Ground-state bootstrap of three planar rotors with cosine coupling

The angles φⱼ have period 2π, and nⱼ = −i ∂/∂φⱼ has no cut-off. H = n₁² + n₂² + n₃² + V, with
  V = 4 cos φ₁ + 4 cos φ₂ + 4 cos φ₃ + cos(φ₁ + φ₂) − 2 cos(φ₂ − φ₃).
Bound the ground energy E₀ on both sides.

Bounds, including derived ones, are rounded outwards (lower ones down, upper ones up). Gaps and growth factors come from the printed numbers.

The ground state is invariant under (φ₁, φ₂, φ₃) → (−φ₁, −φ₂, −φ₃). For an angle θ, write i[H, θ] = 2κm with [θ, m] = i, and V′ = i[m, V]. The stationarity of m sin tθ is the recursion 2κt⟨m cos tθ m⟩ = ⟨V′ sin tθ⟩ − ½κt³⟨cos tθ⟩. For instance, at t = 1:
  θ = φ₁ + φ₂: κ = 2, m = 0.5n₁ + 0.5n₂, V′ = −2 sin φ₁ − 2 sin φ₂ − sin(φ₁ + φ₂) + sin(φ₂ − φ₃)
    ⟨m cos θ m⟩ = −0.125 − 0.25⟨cos φ₁⟩ − 0.25⟨cos φ₂⟩ − 0.25⟨cos(φ₁ + φ₂)⟩ + 0.125⟨cos(φ₁ + φ₃)⟩ + 0.25⟨cos(2φ₁ + φ₂)⟩ + 0.25⟨cos(φ₁ + 2φ₂)⟩ + 0.125⟨cos(2φ₁ + 2φ₂)⟩ − 0.125⟨cos(φ₁ + 2φ₂ − φ₃)⟩
  θ = φ₁: κ = 1, m = n₁, V′ = −4 sin φ₁ − sin(φ₁ + φ₂)
    ⟨m cos θ m⟩ = −1 − 0.25⟨cos φ₁⟩ − 0.25⟨cos φ₂⟩ + ⟨cos 2φ₁⟩ + 0.25⟨cos(2φ₁ + φ₂)⟩
  θ = φ₂: κ = 1, m = n₂, V′ = −4 sin φ₂ − sin(φ₁ + φ₂) + 2 sin(φ₂ − φ₃)
    ⟨m cos θ m⟩ = −1 − 0.25⟨cos φ₁⟩ − 0.25⟨cos φ₂⟩ + 0.5⟨cos φ₃⟩ + ⟨cos 2φ₂⟩ + 0.25⟨cos(φ₁ + 2φ₂)⟩ − 0.5⟨cos(2φ₂ − φ₃)⟩

For a real periodic F, H is the local energy ε = (H exp F)/exp F plus a positive form in the operators ∂ⱼ − ∂ⱼF. Take
  F = −1.2 cos φ₁ − 1.3 cos φ₂ − 1.3 cos φ₃ − 0.2 cos(φ₁ + φ₂) + 0.3 cos(φ₂ − φ₃)
  ∂₁F = 1.2 sin φ₁ + 0.2 sin(φ₁ + φ₂)
  ∂₂F = 1.3 sin φ₂ + 0.2 sin(φ₁ + φ₂) − 0.3 sin(φ₂ − φ₃)
  ∂₃F = 1.3 sin φ₃ + 0.3 sin(φ₂ − φ₃)
  ε = −2.54 + 2.54 cos φ₁ + 2.85 cos φ₂ + 3.09 cos φ₃ + 0.72 cos 2φ₁ + 0.6 cos(φ₁ + φ₂) + 0.06 cos(φ₁ + φ₃) + 0.845 cos 2φ₂ − 1.4 cos(φ₂ − φ₃) + 0.845 cos 2φ₃ + 0.24 cos(2φ₁ + φ₂) + 0.26 cos(φ₁ + 2φ₂) − 0.39 cos(2φ₂ − φ₃) − 0.39 cos(φ₂ − 2φ₃) + 0.04 cos(2φ₁ + 2φ₂) − 0.06 cos(φ₁ + 2φ₂ − φ₃) + 0.09 cos(2φ₂ − 2φ₃)
A sum of squares proves ε ≥ −9.23, so E₀ ≥ −9.23.

At level L, an operator O combines products of up to L of V's exponentials, and of up to L − 1 with one nⱼ. Every state has ⟨O†O⟩ ≥ 0, and the ground state is stationary and has ⟨O†[H, O]⟩ ≥ 0 too. The least and greatest ⟨H⟩ that they allow bound E₀, by exactly checked semidefinite duals. The gap is from the lower bound to the best trial energy, relative to the zero-point energy, E₀ − min V ≈ 4.27.

L | operators | lower, from ⟨O†O⟩ alone | lower | upper | gap | seconds
1 | 14 | −9.09 | −9.04 | none | 0.073 | 0.1
2 | 78 | −8.750 | −8.7345 | −7.91 | 0.0010 | 16

Trial states give E₀ ≤ −8.673 (a product state) and E₀ ≤ −8.7301 (all |nⱼ| ≤ 9). With constraints left out at level 2:

restriction | lower | distance from the best trial energy grows by
no new operator uses φ₁ + φ₂ | −8.7358 | ×1.3
no new operator uses φ₂ | −8.7396 | ×2.2
no new operator uses φ₂ − φ₃ | −8.7353 | ×1.2

The constraints bound other means too. The last two columns are uncertified.

mean of | certified at level 2, with ⟨H⟩ ≤ the trial energy | an optimum of ⟨O†O⟩ ≥ 0 at level 1 | product state
cos(φ₁ + φ₂) | [0.6316, 0.6373] | 0.63 | 0.67
cos(φ₂ − φ₃) | [0.7466, 0.7492] | 0.75 | 0.72
cos φ₁ | [−0.8000, −0.7940] | −0.80 | −0.80
cos φ₂ | [−0.8328, −0.8300] | −0.83 | −0.84

The mean of cos(φ₁ + φ₂) is provably positive, so that term is frustrated. O = −sin φ₁ − 0.6 sin φ₂ − 0.4 sin φ₃ has zero mean, ⟨O[H, O]⟩ ≤ 1.094 and ⟨O²⟩ ≥ 0.486, so E₁ − E₀ ≤ 2.252 (diagonalization gives 2.090). The harmonic approximation min V + ½Σω, with min V ≈ −13 and ω ≈ 2.17, 2.83, 3.91, gives −8.545, which is provably too high.